Order of two Bloch levels at k = (1/2, 1/2, 0) in a base-centred monoclinic lattice with space group C2/m

A particle in the infinite continuum has H = −∇² + V, with

V = 0.8 C₁ + 0.4 C₂
C₁ = cos x cos y
C₂ = cos z

The coordinates are the phases bᵢ·r of the conventional cell's reciprocal basis, so ∇² = ∂x² + 0.5∂x∂z + 0.75∂y² + 2∂z², with energies in units of ħ²b₁²/2m. Reciprocal vectors G = (h, j, l) have integer entries with h + j even, and |G|² = h² + 0.5hl + 0.75j² + 2l².

At Bloch vector k = (1/2, 1/2, 0), sector A is odd under (x, y, z) → (−x, −y, −z). Sector B is even under (−x, −y, −z). Bound their lowest levels, E_A and E_B, and Δ = E_B − E_A.

Bounds are rounded outwards (lower ones down, upper ones up). Percentages, and bounds on Δ for this V, come from the printed numbers.

Term by term, V ≥ v = −(0.8×1 + 0.4×1) = −1.2.

Sector A has symmetrized waves of kinetic energy 0.4375, 1.9375, 2.1875, …, of which ten are needed.

function | kinetic energy t | mean square
f₁ = sin(x/2 + y/2) | 0.4375 | 1/2
f₂ = sin(x/2 − 3y/2) | 1.9375 | 1/2
f₃ = sin(x/2 + y/2 − z) | 2.1875 | 1/2
f₄ = sin(3x/2 − y/2) | 2.4375 | 1/2
f₅ = sin(x/2 + y/2 + z) | 2.6875 | 1/2
f₆ = sin(x/2 − 3y/2 − z) | 3.6875 | 1/2
f₇ = sin(3x/2 + 3y/2) | 3.9375 | 1/2
f₈ = sin(x/2 − 3y/2 + z) | 4.1875 | 1/2
f₉ = sin(x/2 + 5y/2) | 4.9375 | 1/2
f₁₀ = sin(3x/2 − 5y/2) | 6.9375 | 1/2

C₁f₁ = −(1/4) f₁ − (1/4) f₂ + (1/4) f₄ + (1/4) f₇
C₂f₁ = (1/2) f₃ + (1/2) f₅
Vf₁ = −0.2 f₁ − 0.2 f₂ + 0.2 f₃ + 0.2 f₄ + 0.2 f₅ + 0.2 f₇
C₁f₂ = −(1/4) f₁ + (1/4) f₄ − (1/4) f₉ + (1/4) f₁₀
C₂f₂ = (1/2) f₆ + (1/2) f₈
Vf₂ = −0.2 f₁ + 0.2 f₄ + 0.2 f₆ + 0.2 f₈ − 0.2 f₉ + 0.2 f₁₀

So f₁ has energy θ = 0.4375 − 0.2 = 0.2375, and squared couplings (after normalization) w₂ = 0.2² = 0.04, w₃ = 0.2² = 0.04, w₄ = 0.2² = 0.04, w₅ = 0.2² = 0.04 and w₇ = 0.2² = 0.04. Orthogonal to f₁ and f₂, H ≥ t + v ≥ 2.1875 − 1.2 = 0.9875. So E = 0.083 is a lower bound if the Schur complement of H − E on f₁ and f₂ is nonnegative. Each other function lowers that by at most the product of its couplings over t + v − E, which leaves 1/2 × [[a, b], [b, c]], with
a = 0.1545 − 0.04/0.9045 − 0.04/1.1545 − 0.04/1.4045 − 0.04/2.6545 ≥ 0.032
c = 1.8545 − 0.04/1.1545 − 0.04/2.4045 − 0.04/2.9045 − 0.04/3.6545 − 0.04/5.6545 ≥ 1.7714
|b| = |−0.2 − 0.04/1.1545| ≤ 0.2347
As a > 0 and ac ≥ b², E_A ≥ 0.083. From above, f₁ + u f₂ has energy (0.2375 − 0.4 u + 1.9375 u²)/(1 + u²), and u = 0.12 gives E_A ≤ 0.215.

Sector B starts at t = 0.4375, 1.9375, 2.1875, …, of which ten are needed.

function | t | mean square
g₁ = cos(x/2 + y/2) | 0.4375 | 1/2
g₂ = cos(x/2 − 3y/2) | 1.9375 | 1/2
g₃ = cos(x/2 + y/2 − z) | 2.1875 | 1/2
g₄ = cos(3x/2 − y/2) | 2.4375 | 1/2
g₅ = cos(x/2 + y/2 + z) | 2.6875 | 1/2
g₆ = cos(x/2 − 3y/2 − z) | 3.6875 | 1/2
g₇ = cos(3x/2 + 3y/2) | 3.9375 | 1/2
g₈ = cos(x/2 − 3y/2 + z) | 4.1875 | 1/2
g₉ = cos(x/2 + 5y/2) | 4.9375 | 1/2
g₁₀ = cos(3x/2 − 5y/2) | 6.9375 | 1/2

C₁g₁ = (1/4) g₁ + (1/4) g₂ + (1/4) g₄ + (1/4) g₇
C₂g₁ = (1/2) g₃ + (1/2) g₅
Vg₁ = 0.2 g₁ + 0.2 g₂ + 0.2 g₃ + 0.2 g₄ + 0.2 g₅ + 0.2 g₇
C₁g₂ = (1/4) g₁ + (1/4) g₄ + (1/4) g₉ + (1/4) g₁₀
C₂g₂ = (1/2) g₆ + (1/2) g₈
Vg₂ = 0.2 g₁ + 0.2 g₄ + 0.2 g₆ + 0.2 g₈ + 0.2 g₉ + 0.2 g₁₀

Here θ = 0.4375 + 0.2 = 0.6375, and w₂ = 0.2² = 0.04, w₃ = 0.2² = 0.04, w₄ = 0.2² = 0.04, w₅ = 0.2² = 0.04 and w₇ = 0.2² = 0.04. Keeping g₁ and g₂, with E = 0.442 below 2.1875 − 1.2:
a = 0.1955 − 0.04/0.5455 − 0.04/0.7955 − 0.04/1.0455 − 0.04/2.2955 ≥ 0.0162
c = 1.4955 − 0.04/0.7955 − 0.04/2.0455 − 0.04/2.5455 − 0.04/3.2955 − 0.04/5.2955 ≥ 1.3902
|b| = |0.2 − 0.04/0.7955| ≤ 0.1498
As a > 0 and ac ≥ b², E_B ≥ 0.442. From above, g₁ + u g₂ has energy (0.6375 + 0.4 u + 1.9375 u²)/(1 + u²), and u = −0.15 gives E_B ≤ 0.608.

So far 0.227 ≤ Δ ≤ 0.525, which already puts A lower. Now let P project on a sector's n functions of least kinetic energy, listed above or not. Ritz's upper bound ignores the rest. Schur's lower bound keeps the couplings to them, but lowers V to −1.2 among them. Aronszajn's lowers W = V + 1.2 ≥ 0 to WP(PWP)⁻¹PW, and also bounds the second level, which Temple's inequality needs.

sector | n | Ritz (upper) | Schur | Aronszajn | Temple | (upper − best lower)/splitting | time
A | 1 | 0.24 | 0.05 | 0.08 | −0.13 | 40% | 5 ms
A | 3 | 0.195 | 0.100 | 0.111 | 0.066 | 21% | 5 ms
A | 7 | 0.154 | 0.136 | 0.137 | 0.126 | 4.3% | 5 ms
A | 16 | 0.14160 | 0.14139 | 0.14139 | 0.14077 | 0.053% | 5 ms
A | 36 | 0.1414222 | 0.1414211 | 0.1414211 | 0.1414150 | 0.00028% | 7 ms
B | 1 | 0.64 | 0.36 | 0.39 | −0.53 | 63% | 10 ms
B | 3 | 0.584 | 0.493 | 0.500 | 0.427 | 21% | 4 ms
B | 7 | 0.553 | 0.533 | 0.533 | 0.516 | 5.0% | 4 ms
B | 16 | 0.53963 | 0.53942 | 0.53942 | 0.53856 | 0.053% | 5 ms
B | 36 | 0.5394553 | 0.5394542 | 0.5394542 | 0.5394460 | 0.00028% | 7 ms

Hence 0.3980320 ≤ Δ ≤ 0.3980342, and A is lower. Among all the levels at this k (uncertified), E_A is band 1 and E_B is band 2.

First-order perturbation theory gives Δ = 0.4. Second order gives 0.2375 − 0.04/1.5 − 0.04/1.75 − 0.04/2 − 0.04/2.25 − 0.04/3.5 ≈ 0.13877 for A, which is provably too low, by about 0.67% of |Δ|. For B it gives 0.6375 − 0.04/1.5 − 0.04/1.75 − 0.04/2 − 0.04/2.25 − 0.04/3.5 ≈ 0.53877, which is provably too low, by about 0.17% of |Δ|.

By Hellmann–Feynman, ⟨C⟩ is a level's slope in that term's amplitude. The means in the converged states are uncertified, and the last column is proved.

term | mean in f₁ | in state A | in g₁ | in state B | Δ without the term
C₁ | −1/4 | −0.39 | 1/4 | 0.11 | [−0.000001, 0.000001]
C₂ | 0 | −0.20 | 0 | −0.20 | [0.398, 0.399]